Raising a lower bound for paired electrons, a few operators at a time: 8 electrons in 7 orbitals of [CH₃CH₂···H···H]⁻ with H1 1.09 Å from C2 and 2.07 Å from H9

The reacting complex [CH₃CH₂···H···H]⁻, with H1 1.09 Å from C2 and 2.07 Å from H9, in a straight line. We keep 8 electrons in 7 localized RHF/6-31G* orbitals, and freeze the other 12. Filled in the mean field: 1 = σ(C2–H4), 2 = σ(C2–H5), 3 = s(H9), 4 = σ(H1–C2). Empty: 5 = σ*(C2–H4), 6 = σ*(C2–H5), 7 = σ*(H1–C2).

We keep only the states in which every orbital is empty or holds a pair (seniority zero), so that each orbital is a pseudospin. Let b_p remove the pair from orbital p, and n_p = b_p†b_p. Operators on different orbitals commute, b_p b_p = 0 and b_p b_p† = 1 − n_p. Then H = Σ ε_p n_p + Σ_(p<q) [V_pq n_p n_q + K_pq (b_p†b_q + b_q†b_p)], where ε is the energy of a pair, V the repulsion of two pairs and K the exchange integral. It is defined by these rounded values, in millihartree, and any others are zero.
ε1 = −5455, ε2 = −5455, ε3 = −2630, ε4 = −5689, ε5 = −3879, ε6 = −3879, ε7 = −3861
V12 = 1563, V13 = 631, V14 = 1612, V15 = 2218, V16 = 1626, V17 = 1539, V23 = 631, V24 = 1612, V25 = 1626, V26 = 2218, V27 = 1539, V34 = 894, V35 = 637, V36 = 637, V37 = 993, V45 = 1685, V46 = 1685, V47 = 2208, V56 = 1698, V57 = 1608, V67 = 1608
K12 = 16, K14 = 18, K15 = 155, K16 = 20, K17 = 17, K24 = 18, K25 = 20, K26 = 155, K27 = 17, K34 = 4, K35 = 1, K36 = 1, K37 = 24, K45 = 23, K46 = 23, K47 = 151, K56 = 23, K57 = 19, K67 = 19

E₀ is the lowest energy of this H for 4 pairs. Leaving out states can only raise the energy, so a lower bound for this H is not one for the whole active space. ⟨H⟩ is linear in the moments, the expectation values of normal-ordered products. As H is real, we can take the state to be real, so that a product and its adjoint have the same moment. Minimizing ⟨H⟩ over all values of the moments that meet a chosen set of necessary conditions is a semidefinite program, and gives a lower bound (the moment or sum-of-squares hierarchy, or bootstrap).

The conditions that we impose are:
- Products of occupations have the moments of some probability distribution over determinants with 4 pairs. Any other moment has the box bounds ±0.5.
- The square O†O has ⟨O†O⟩ ≥ 0 for every real combination O of the operators in a chosen basis, so that their moment matrix ⟨A†B⟩ is positive semidefinite. The basis can hold products of b, b† and n on up to two orbitals. The matrix has a block for each change in the number of pairs: b (with nb), b† (with nb†), b†b (with 1, n and nn), bb and b†b†. A moment enters the program when it first appears in H or in a condition, so a larger basis can bring new unknowns. So we test a candidate on the known part of its matrix, leaving out the operators whose products with it are new moments.

This H is small enough to diagonalize, so we do that first. To make a trial state, we take the main kets of the exact lowest state, and optimize and round their amplitudes. This trial state, which we don't normalize, gives an upper bound. Its kets list the orbitals that hold a pair.
ψ = 500|1 2 3 4⟩ − 45|2 3 4 5⟩ − 45|1 3 4 6⟩ − 42|1 2 3 7⟩ − 6|1 2 4 7⟩ − 4|1 2 3 5⟩ − 4|1 3 4 5⟩ − 4|1 2 3 6⟩ − 4|2 3 4 6⟩ + 4|3 4 5 6⟩ + 4|2 3 5 7⟩ + 4|1 3 6 7⟩
Its energy is U ≈ −12327.298, and its correlation energy, counted from its first ket, is 41. The orbitals hold 1.98, 1.98, 2.00, 1.99, 0.02, 0.02 and 0.01 electrons. By the gap we mean U minus the lower bound, and by a gain or loss a rise or fall of the lower bound. We also use E₀ to judge our progress and decide when to stop.

We start with these operators in the basis:
Block b: b1, b2, b3, b4, b5, b6, b7
The bound is then −12371.4.

At each step we look for single operators or small groups that would rule out the current minimizer, and shortlist them, mainly by cheap estimates that use ψ. We try each candidate by solving again, and keep the one that raises the bound most per operator. Those that we show or work through are picked afterwards: the winner, and a sample that favours large gains and violations. Choices are made before rounding, and ties or very near ties are broken arbitrarily. Gains, losses and computed bounds follow from the rounded gaps, so a very small gain or loss shows as zero. Moments, matrix entries, weights and other diagnostics are each rounded from unrounded values, so they can disagree in the last digits, or show as zero when small. Numbers are computed in floating point unless they are called proved. Proved bounds are rounded outwards, and the windows between them come from the printed numbers, as do percentages. By the minimizer we mean the optimal moments, taken near their analytic centre if they aren't unique.

The dual solution is a certificate: it writes ⟨H⟩ as the bound plus nonnegative terms, such as weighted squares. A term's slack is its value in ψ, so the slacks add up to the gap and show where the bound, or ψ, falls short. In a tight certificate, an operator's square can therefore have a large weight only if the operator nearly annihilates ψ. A certificate's split into squares isn't unique, so squares that we quote in different places can come from different splits.

Step 1. The gap is 44.1. We try 24 candidates, and show 8.
Terms with most slack, taking at most one from each block: the square of b4 + 0.97 b1 + 0.97 b2 + 0.74 b7 + … with weight 14 has 37.
(a) The minimizer has ⟨b1†b4⟩ = −0.5 (0.00 in ψ; coefficient 36 in ⟨H⟩, counting every term with this moment), ⟨n1⟩ = 0.99, ⟨n4⟩ = 1.00 and ⟨n1n4⟩ = 0.99. For O = n1b4† + n4b1†,
⟨O†O⟩ = [⟨n1⟩ − ⟨n1n4⟩] + [⟨n4⟩ − ⟨n1n4⟩] + 2⟨b1†b4⟩ = 0.00 + 0.01 − 1.00 = −0.99, against 0.02 in ψ.
Adding n1b4† and n4b1† gains 13.8.
(b) The minimizer has ⟨b2†b4⟩ = −0.5 (0.00 in ψ; coefficient 36 in ⟨H⟩), ⟨n2⟩ = 0.99 and ⟨n2n4⟩ = 0.99. For O = b2 − 0.9 n4b2 + 0.4 b4,
⟨O†O⟩ = ⟨n2⟩ + 0.81⟨n2n4⟩ + 0.16⟨n4⟩ − 1.8⟨n2n4⟩ + 0.8⟨b2†b4⟩ = 0.99 + 0.80 + 0.16 − 1.78 − 0.40 = −0.23, against 0.18 in ψ.
Adding n4b2 would bring in 5 new moments. It gains 12.2.
(c) The minimizer has ⟨b1†b2⟩ = −0.49 (0.00 in ψ; coefficient 32 in ⟨H⟩). For O = b1† + b2† + b4†,
⟨O†O⟩ = [1 − ⟨n1⟩] + [1 − ⟨n2⟩] + [1 − ⟨n4⟩] + 2⟨b1†b2⟩ + 2⟨b1†b4⟩ + 2⟨b2†b4⟩ = 0.01 + 0.01 + 0.00 − 0.98 − 1.00 − 1.00 = −2.96, against 0.03 in ψ.
Adding b1†, b2† and b4† gains 40.6.
Gains from other candidates: b4†b1, n4 and n1n4 → 13.8; n2b1 → 10.3; n2b3 → 0.0; n4b1 → 12.2; b2† and n2b4† → 13.8.
We keep b1†, b2† and b4†.

Step 2. The gap is 3.52. We try 25 candidates, and show 9.
Terms with most slack: 3.9(0.5 + ⟨b3†b4⟩) has 1.9; the square of b4† + 0.86 b1† + 0.86 b2† with weight 17 has 0.40.
(a) The minimizer has ⟨b2†b3⟩ = 0.5 (0.00 in ψ; coefficient 0 in ⟨H⟩), ⟨n2⟩ = 0.99, ⟨n3⟩ = 1 and ⟨n2n3⟩ = 0.99. For O = b3 − 0.9 n2b3 − 0.5 b2,
⟨O†O⟩ = ⟨n3⟩ + 0.81⟨n2n3⟩ + 0.25⟨n2⟩ − 1.8⟨n2n3⟩ − ⟨b2†b3⟩ = 1.00 + 0.80 + 0.25 − 1.78 − 0.50 = −0.23, against 0.27 in ψ.
Adding n2b3 would bring in 5 new moments. It gains 0.25.
(b) The minimizer has ⟨b3†b4⟩ = −0.5 (0.00 in ψ; coefficient 8 in ⟨H⟩), ⟨n4⟩ = 0.99 and ⟨n3n4⟩ = 0.99. For O = b4† + n4b3†,
⟨O†O⟩ = [1 − ⟨n4⟩] + [⟨n4⟩ − ⟨n3n4⟩] + 2⟨b3†b4⟩ = 0.01 + 0.00 − 1.00 = −0.99, against 0.01 in ψ.
Adding n4b3† would bring in the new moments ⟨n4b1†b3⟩ and ⟨n4b2†b3⟩, and constrain ⟨b3†b4⟩, whose box-bound term has slack 1.94. It gains 1.93.
(c) For O = b3† + b4†,
⟨O†O⟩ = [1 − ⟨n3⟩] + [1 − ⟨n4⟩] + 2⟨b3†b4⟩ = 0.00 + 0.01 − 1.00 = −0.99, against 0.01 in ψ.
Adding b3† would constrain ⟨b3†b4⟩, ⟨b1†b3⟩ and ⟨b2†b3⟩, whose box-bound terms have slack 1.94 + 0.30 + 0.30 = 2.54. It gains 2.54.
Gains from other candidates: n3, b3†b4 and n3n4 → 1.93; n3b1 → 0.30; n3b2 → 0.30; n3b4 → 1.90; n4b3 → 1.60; n2b3† → 0.30.
We keep b3†. The new certificate has b3† in the square of b3† + 0.015 b4† + …, with weight 126, and its cross terms with b3† supply 3.9 of the coefficient 8 of ⟨b3†b4⟩ in ⟨H⟩.

If a square averages to −v at the minimizer, forcing it up to zero should raise the bound by about kv²/2, where k is its stiffness. A new operator often gains more than that, since it allows other squares too. One extra solve gives the stiffness of every square: 1/k = gᵀ(∇²Φ)⁻¹g, where g is the gradient of that average with respect to the independent moments, and Φ = −μ Σ log det is the interior-point solver's barrier, summed over the blocks and scalar inequalities, at the central path's point with μ = gap/200. These estimates can be a poor guide, so we leave them out at steps where box bounds account for much of the gap, and out of a step's table, or its set of worked examples, if that has an estimate far above the gap.

Step 3. The gap is 0.977. We try 12 candidates, and show 6.
Slack in each block or other part of the certificate, leaving out any that rounds to zero: determinants 0.16, b 0.40, b† 0.42.
The off-diagonal moments that lower the minimizer's energy most, relative to ψ, are ⟨b1†b7⟩ = −0.008 (0.000 in ψ; coefficient 34 in ⟨H⟩), ⟨b2†b7⟩ = −0.008 (0.000 in ψ; coefficient 34 in ⟨H⟩) and ⟨b4†b7⟩ = −0.0842 (−0.0834 in ψ; coefficient 302 in ⟨H⟩).
The minimizer has ⟨n3n7⟩ = 0.0075 (0.0070 in ψ). For A = b3†, B = n7b3† and C = n3b7†,
⟨A†A⟩ = 1 − ⟨n3⟩ = 0.00000
⟨A†B⟩ = ⟨n7⟩ − ⟨n3n7⟩ = 0.00000, ⟨B†B⟩ = ⟨n7⟩ − ⟨n3n7⟩ = 0.00000
⟨A†C⟩ = ⟨b3†b7⟩ = −0.014, ⟨B†C⟩ = ⟨b3†b7⟩ = −0.014, ⟨C†C⟩ = ⟨n3⟩ − ⟨n3n7⟩ = 0.99
So O = A + B + 0.03C has ⟨O†O⟩ = −0.00079, against 0.000050 in ψ.
Adding n3b7† and n7b3† would bring in 6 new moments, and give the enlarged matrix the lowest eigenvalue −0.00036, whose eigenvector's square has stiffness 180000, which suggests a gain of 0.012. They gain 0.017, and separately they gain 0.017 and 0.000.
Other candidates:
add | lowest eigenvector of the enlarged matrix | eigenvalue −v | eigenvector's square in ψ | k | kv²/2 | gain
1, b3†b7 | b3†b7 + 0.014 | −0.00018 | 0.000006 | 730000 | 0.012 | 0.017
n3, b3†b7 | b3†b7 + 0.014 n3 | −0.00018 | 0.000006 | 730000 | 0.012 | 0.017
b5† | 0.8 b1† + 0.5 b4† + 0.4 b2† + 0.08 b5† + … | −0.0051 | 0.0037 | 29000 | 0.38 | 0.158
b6† | 0.8 b2† + 0.5 b4† + 0.4 b1† + 0.08 b6† + … | −0.0051 | 0.0037 | 29000 | 0.38 | 0.158
b7† | 0.8 b4† + 0.4 b1† + 0.4 b2† + 0.08 b7† + … | −0.0050 | 0.0041 | 39000 | 0.49 | 0.187
We keep b7†. To see why b4† and b7† go together, note that b4†|1 2 3 7⟩ = b7†|1 2 3 4⟩. These kets have amplitudes −42 and 500 in ψ, so they cancel in b4† + 0.084 b7†. Its square averages to 0.00013 in ψ, against 0.0071 for b4† alone. The new certificate has b7† in the square of b3† + 0.94 b4† + 0.79 b1† + 0.1 b7† + …, with weight 17.

Step 4. The gap is 0.790. We try 10 candidates, and show 2.
(a) The minimizer has ⟨b1†b2⟩ = −0.0081 (0.001 in ψ; coefficient 32 in ⟨H⟩), ⟨n1⟩ = 0.9917, ⟨n2⟩ = 0.992, ⟨n5⟩ = 0.01, ⟨b1†b5⟩ = −0.089 and ⟨b2†b5⟩ = −0.010. For O = b1† + 0.7 b2† + 0.1 b5†,
⟨O†O⟩ = [1 − ⟨n1⟩] + 0.49[1 − ⟨n2⟩] + 0.01[1 − ⟨n5⟩] + 1.4⟨b1†b2⟩ + 0.2⟨b1†b5⟩ + 0.14⟨b2†b5⟩ = 0.0083 + 0.0039 + 0.0099 − 0.0113 − 0.0178 − 0.0014 = −0.0084, against 0.0050 in ψ.
Adding b5† would give eigenvalue −0.0058 and stiffness 67000, so we expect 1.1, except that a gain can't exceed the gap. It gains 0.222.
(b) The minimizer has ⟨n2⟩ = 0.9917, ⟨n6⟩ = 0.01, ⟨b1†b6⟩ = −0.010 and ⟨b2†b6⟩ = −0.089. For O = b2† + 0.7 b1† + 0.1 b6†,
⟨O†O⟩ = [1 − ⟨n2⟩] + 0.49[1 − ⟨n1⟩] + 0.01[1 − ⟨n6⟩] + 1.4⟨b1†b2⟩ + 0.2⟨b2†b6⟩ + 0.14⟨b1†b6⟩ = 0.0083 + 0.0041 + 0.0099 − 0.0113 − 0.0178 − 0.0014 = −0.0082, against 0.0050 in ψ.
Adding b6† would give eigenvalue −0.0058 and stiffness 67000, so we expect 1.1, except that a gain can't exceed the gap. It gains 0.222.
We keep b5†. Note that b1†|2 3 4 5⟩ = b5†|1 2 3 4⟩. These kets have amplitudes −45 and 500 in ψ, so they cancel in b1† + 0.09 b5†. Its square averages to 0.000065 in ψ, against 0.0081 for b1† alone. The new certificate has b5† in the square of b1† + 0.38 b4† + 0.18 b2† + 0.1 b5† + …, with weight 75.

Step 5. The gap is 0.568. We try 10 candidates, and show 7.
Slack by part: determinants 0.15, b 0.33, b† 0.09.
Terms with most slack: the square of b7 + 0.18 b6 + 0.13 b5 + 0.09 b4 + … with weight 1612 has 0.24; the square of b4† + 0.84 b1† + 0.23 b2† + 0.09 b7† + … with weight 65 has 0.08.
(a) The minimizer has ⟨b1†b2⟩ = −0.0002 (0.0014 in ψ; coefficient 32 in ⟨H⟩). For A = b1†, B = b2†, C = b5† and D = b6†,
⟨A†A⟩ = 1 − ⟨n1⟩ = 0.0081
⟨A†B⟩ = ⟨b1†b2⟩ = −0.0002, ⟨B†B⟩ = 1 − ⟨n2⟩ = 0.0081
⟨A†C⟩ = ⟨b1†b5⟩ = −0.088, ⟨B†C⟩ = ⟨b2†b5⟩ = −0.010, ⟨C†C⟩ = 1 − ⟨n5⟩ = 0.99
⟨A†D⟩ = ⟨b1†b6⟩ = −0.010, ⟨B†D⟩ = ⟨b2†b6⟩ = −0.089, ⟨C†D⟩ = ⟨b5†b6⟩ = 0.00, ⟨D†D⟩ = 1 − ⟨n6⟩ = 0.99
So O = A + B + 0.1C + 0.1D has ⟨O†O⟩ = −0.0038, against 0.00002 in ψ.
Adding b6† would give eigenvalue −0.0028 and stiffness 97000, so we expect 0.38. It gains 0.117.
(b) For A = n4b3† and B = b4†,
⟨A†A⟩ = ⟨n4⟩ − ⟨n3n4⟩ = 0.00007
⟨A†B⟩ = ⟨b3†b4⟩ = 0.00106, ⟨B†B⟩ = 1 − ⟨n4⟩ = 0.007
So O = A − 0.1B has ⟨O†O⟩ = −0.000072, against 0.000015 in ψ.
Adding n4b3† would bring in 4 new moments, and give eigenvalue −0.00014 and stiffness 1000000, so we expect 0.010. It gains 0.004.
(c) The minimizer has ⟨b1†b6⟩ = −0.0102 (−0.0079 in ψ; coefficient 40 in ⟨H⟩). For A = b1†b6 and B = n1,
⟨A†A⟩ = ⟨n6⟩ − ⟨n1n6⟩ = 0
⟨A†B⟩ = ⟨b1†b6⟩ = −0.0102, ⟨B†B⟩ = ⟨n1⟩ = 0.99
So O = A + 0.01B has ⟨O†O⟩ = −0.00011, against 0.000067 in ψ.
Adding n1 and b1†b6 would give eigenvalue −0.00011 and stiffness 11000, so we expect less than 0.001. They gain 0.001.
Gains from other candidates: the constant and b1†b6 → 0.001; the constant and b2†b5 → 0.001; n2 and b2†b5 → 0.001; n5b2† → 0.001.
We keep b6†. Note that b2†|1 3 4 6⟩ = b6†|1 2 3 4⟩. These kets have amplitudes −45 and 500 in ψ, so they cancel in b2† + 0.09 b6†. Its square averages to 0.000065 in ψ, against 0.0081 for b2† alone. The new certificate has b6† in the square of b2† + 0.14 b4† + 0.12 b1† + 0.09 b6† + …, with weight 1628, and its cross terms with b6† supply 299 of the coefficient 310 of ⟨b2†b6⟩ in ⟨H⟩.

Step 6. The gap is 0.451. We try 9 candidates, and show 4.
Off the diagonal, the energy is lowered most by ⟨b1†b7⟩ = −0.008 (0.000 in ψ; coefficient 34 in ⟨H⟩), ⟨b2†b7⟩ = −0.008 (0.000 in ψ; coefficient 34 in ⟨H⟩) and ⟨b4†b5⟩ = −0.0108 (−0.0078 in ψ; coefficient 46 in ⟨H⟩).
Gains from some candidates: the constant and b1†b6 → 0.000; n2b5 → 0.000; n5b2† → 0.000; n4b3† → 0.009.
A larger group can help where its members can't. So when progress is slow, we may also add many of a block's operators at once, and repeatedly drop those that the certificate needs least. Of the groups along the way that are small enough for one step (never over 14) and keep over 15% of the gain that the pruning starts with, we take the one that gains most per operator. Blocks that lack fewer than four operators are left out. A dash means that the operators added gain too little to be worth pruning, or that pruning left no such group. In blocks b†b, b and b† the pruning starts from only 40 of the missing operators.
block | missing operators | gain from all | group left by pruning | its gain | per operator
b†b | 71 | 0.272 | b5†b7, b6†b7, b7†b5, b7†b6, n7, n1n5, n1n7, n2n6, n2n7, n5n7, n6n7 | 0.147 | 0.013
b | 42 | 0.271 | n1b4, n1b5, n1b6, n2b4, n2b5, n2b6, n3b5, n3b6, n3b7, n5b6, n6b5 | 0.208 | 0.019
b† | 42 | 0.271 | n1b2†, n5b1†, n7b1†, n4b2†, n5b2†, n7b2†, n7b4†, n7b5†, n7b6† | 0.223 | 0.025
bb | 21 | 0.000 | – | – | –
b†b† | 21 | 0.000 | – | – | –
We keep n1b2†, n5b1†, n7b1†, n4b2†, n5b2†, n7b2†, n7b4†, n7b5† and n7b6†.

With 16 operators added, the bound is −12327.526 and the gap is 0.228. We stop here, because little is left to gain in this way.

Gains from completing one block: b†b → 0.049; b → 0.049; b† → 0.048; bb → 0.021; b†b† → 0.005.
Putting every allowed operator into the basis would leave a gap of 0.179.

To see which of the first 5 choices still matter, we take each out of the final basis in turn:
operators | gain when added | loss if removed now
b1†, b2†, b4† | 40.6 | 42.9
b3† | 2.54 | 2.418
b7† | 0.187 | 0.244
b5† | 0.222 | 0.296
b6† | 0.117 | 0.281

A cheaper search takes the candidate with the highest score per operator at each step, without trying the others. Let −v be the lowest eigenvalue that the candidate's block would have at the minimizer, and s the average in ψ of that eigenvector's square. From the same start, each score picks up to 16 operators, and stops sooner if it finds no candidate that fits. These are its picks, and the gap after each:
By the violation v: b1†, b2† and b4† → 3.52; b3† → 0.977; b5† → 0.819; b6† → 0.591; b7† → 0.451; n4b3† → 0.442; n4b3 → 0.442; n6b1† → 0.441; n1b4†, n4b1† and n6b4† → 0.440; n6b7† → 0.435; n1b4 → 0.407; n6b7 → 0.385.
By the relative violation v/(v + s): n3b4 → 41.8; n4b3 → 41.8; n4b7 → 41.8; n1b4 → 29.74; n4b1 → 28.24; n5b4 → 28.17; n5b7 → 28.17; n7b1 → 28.14; b1†b3† and b3†b4† → 28.14; b2†b3† → 28.14; b3†b7† → 28.14; b1†b4† → 28.13; b1†b7† → 27.94; b2†b4† → 27.93; b4†b7† → 24.63.
By their product v²/(v + s): b1†, b2† and b4† → 3.52; b3† → 0.977; b5† → 0.819; b6† → 0.591; b7† → 0.451; n4b3† → 0.442; n4b3 → 0.442; n6b1† → 0.441; n6b2† → 0.422; n6b7† → 0.367; n6b5† → 0.345; n6b7 → 0.339; n7b3† → 0.316; n6b2 → 0.310.
The search above, which also added many operators at once and pruned them, left 0.228 after 16 operators.

The sum-of-squares certificate for the conditions that we chose, rounded to rational numbers and verified in exact arithmetic, proves E₀ ≥ −12327.526. These are some of its main squares:
weight | operator | slack
3606 | n7b1† − 0.58 b1† + 0.16 n7b4† − 0.15 b4† + … | 0.029
3366 | n7b2† − 0.57 b2† + 0.09 n7b6† − 0.05 b6† + … | 0.027
2938 | n7b4† − 0.69 b4† + 0.11 b1† + 0.09 n4b2† + … | 0.012
1622 | b2† − 0.34 n5b2† − 0.31 n1b2† − 0.26 n4b2† + … | 0.018
1022 | b1† − 0.24 n5b1† − 0.09 b4† + 0.07 b5† + … | 0.031
845 | b7 + 0.08 b4 + … | 0.057
Note that b7|1 2 3 7⟩ = b4|1 2 3 4⟩. These kets have amplitudes −42 and 500 in ψ, so they cancel in b7 + 0.084 b4. Its square averages to 0.00014 in ψ, against 0.0072 for b7 alone.

With the trial state, we have proved −12327.526 ≤ E₀ ≤ −12327.298, a window of 0.228, or 0.56% of ψ's correlation energy. Our earlier diagonalization gave E₀ ≈ −12327.478, so the lower bound is off by 0.048 and the upper by 0.180.